Ising model on the stretched diamond lattice, with J₁, J₃ and J₄

The infinite stretched diamond lattice has sites (0,0,0), (1,1,1), repeated with periods (2,2,0), (2,−2,0) and (2,0,2), with metric R² = x² + y² + 3z². Each site has a spin σ = ±1, and H = Σ J σᵢσⱼ, counting each pair once, with couplings labelled by symmetry class.

class | R² | example | pairs per site
1 | 5 | (0,0,0) to (1,1,1) | 2
3 | 13 | (0,0,0) to (−3,1,1) | 4
4 | 16 | (0,0,0) to (2,0,2), Δz = ±2 | 4

Bound the ground-state energy per site, E₀, for (J₁, J₃, J₄) = (−3, 1, 1), (3, −1, 1) and (3, 2, 2).

With spatial averages C = ⟨σᵢσⱼ⟩, the energy per site is E = 2J₁C₁ + 4J₃C₃ + 4J₄C₄. An inequality that holds in every state of a small cluster can be averaged over all the cluster's symmetry images. That makes it a linear constraint on these moments in any configuration, periodic or not. Below, a, b, c, … are the values on a cluster's sites, in order, and brackets give the classes of their pairs. Each step adds a constraint that the last optimum violates, and minimizes E again. The steps were picked from a wider search, with the final certificate known.

For (−3, 1, 1), E = −6C₁ + 4C₃ + 4C₄. Term by term, E ≥ −14 at the moments (C₁, C₃, C₄) = (1, −1, −1).
On the triangle a (0,0,0), b (1,1,1), c (2,0,2) [ab, bc in class 1; ac in 4], ⟨(a−b+c)²⟩ = 3 − 4C₁ + 2C₄ ≥ 1, as the sum is odd, so L₁ = 1 − 2C₁ + C₄ ≥ 0. It was −2 at the last optimum; now linear programming gives E ≥ −8 at (0, −1, −1).
On the triangle a (0,0,0), b (−3,1,1), c (0,2,2) [ab, bc in 3; ac in 4], (a+b+c)² ≥ 1 gives L₂ = 1 + 2C₃ + C₄ ≥ 0. It was −2; now E ≥ −6 at (1, −1, 1).
On (0,0,0), (1,1,1), (−2,0,2) [ab in 1; bc in 3; ac in 4], (b+c−a)² ≥ 1 gives L₃ = 1 − C₁ + C₃ − C₄ ≥ 0. It was −2; now E ≥ −5 at (1/2, −1/2, 0).
The certificate is E + 5 = (11/4)L₁ + (7/4)L₂ + (1/2)L₃, in which no term is negative. From above, a search of periodic cells suggests σ = −1 only where x + y − z ≡ 0, 1 mod 8 (4-site cell). Per cell 2 of 8, 12 of 16 and 8 of 16 pairs are antiparallel, which matches the optimum, so E₀ = −5.
Relative to the ordering energy (a uniformly random configuration’s energy minus this one’s), 5, the gap went 180%, 60%, 20%, 0, and dropping one constraint reopens it to 100% (L₁), 60% (L₂) or 20% (L₃). As C₃ = −1/2 − (1/8)L₁ + (3/8)L₂ + (1/4)L₃, any configuration within ε of E₀ has −1/2 − (1/22)ε ≤ C₃ ≤ −1/2 + (1/2)ε.

For (3, −1, 1), E = 6C₁ − 4C₃ + 4C₄. With L₁ to L₃, E ≥ −14 at (−1, 1, −1).
On the sites of L₁, (a+b+c)² ≥ 1 gives L₄ = 1 + 2C₁ + C₄ ≥ 0. It was −2; now E ≥ −8 at (0, 1, −1).
On the sites of L₂, (a−b+c)² ≥ 1 gives L₅ = 1 − 2C₃ + C₄ ≥ 0. It was −2; now E ≥ −6 at (−1, 1, 1).
On the sites of L₃, (a+b−c)² ≥ 1 gives L₆ = 1 + C₁ − C₃ − C₄ ≥ 0. It was −2; now E ≥ −5 at (−1/2, 1/2, 0).
The certificate is E + 5 = (11/4)L₄ + (7/4)L₅ + (1/2)L₆. Take σ = −1 only where x + y − z ≡ 0, 5 mod 8 (4-site cell). Per cell 6 of 8, 4 of 16 and 8 of 16 pairs are antiparallel, which matches the optimum, so E₀ = −5.
Relative to the ordering energy, 5, the gap went 180%, 60%, 20%, 0, and dropping one constraint reopens it to 100% (L₄), 60% (L₅) or 20% (L₆). For general couplings the multipliers are (3J₁ + 2J₃ + 4J₄)/4 on L₄, (4J₄ − J₁ − 6J₃)/4 on L₅ and (J₁ − 2J₃ − 4J₄)/2 on L₆. Varying J₄ alone, the proof holds for −3/4 ≤ J₄ ≤ 5/4. Below −3/4 the structure is beaten by σ = −1 only where x ≡ 0 mod 2 (2-site cell), with moments (−1, −1, 1). Above 5/4 it is beaten by σ = −1 only where z ≡ 0, 3 mod 4 (4-site cell), with moments (0, 0, −1).

For (3, 2, 2), E = 6C₁ + 8C₃ + 8C₄. With L₁ to L₆, E ≥ −8 at (0, 0, −1).
The certificate is E + 8 = 4L₂ + 3L₄ + (1 + C₄). Take σ = −1 only where z ≡ 0, 3 mod 4 (4-site cell). Per cell 4 of 8, 8 of 16 and 16 of 16 pairs are antiparallel, which matches the optimum, so E₀ = −8.
Relative to the ordering energy, 8, dropping one constraint reopens the gap to 100% (L₂) or 75% (L₄). The simpler choice of σ = −1 only where x ≡ 0 mod 2 (2-site cell) has moments (−1, −1, 1), so the certificate's nonzero term is 1 + C₄ = 2, and it lies 2 above the lower bound.

The searches whose results were kept took 0.9 s.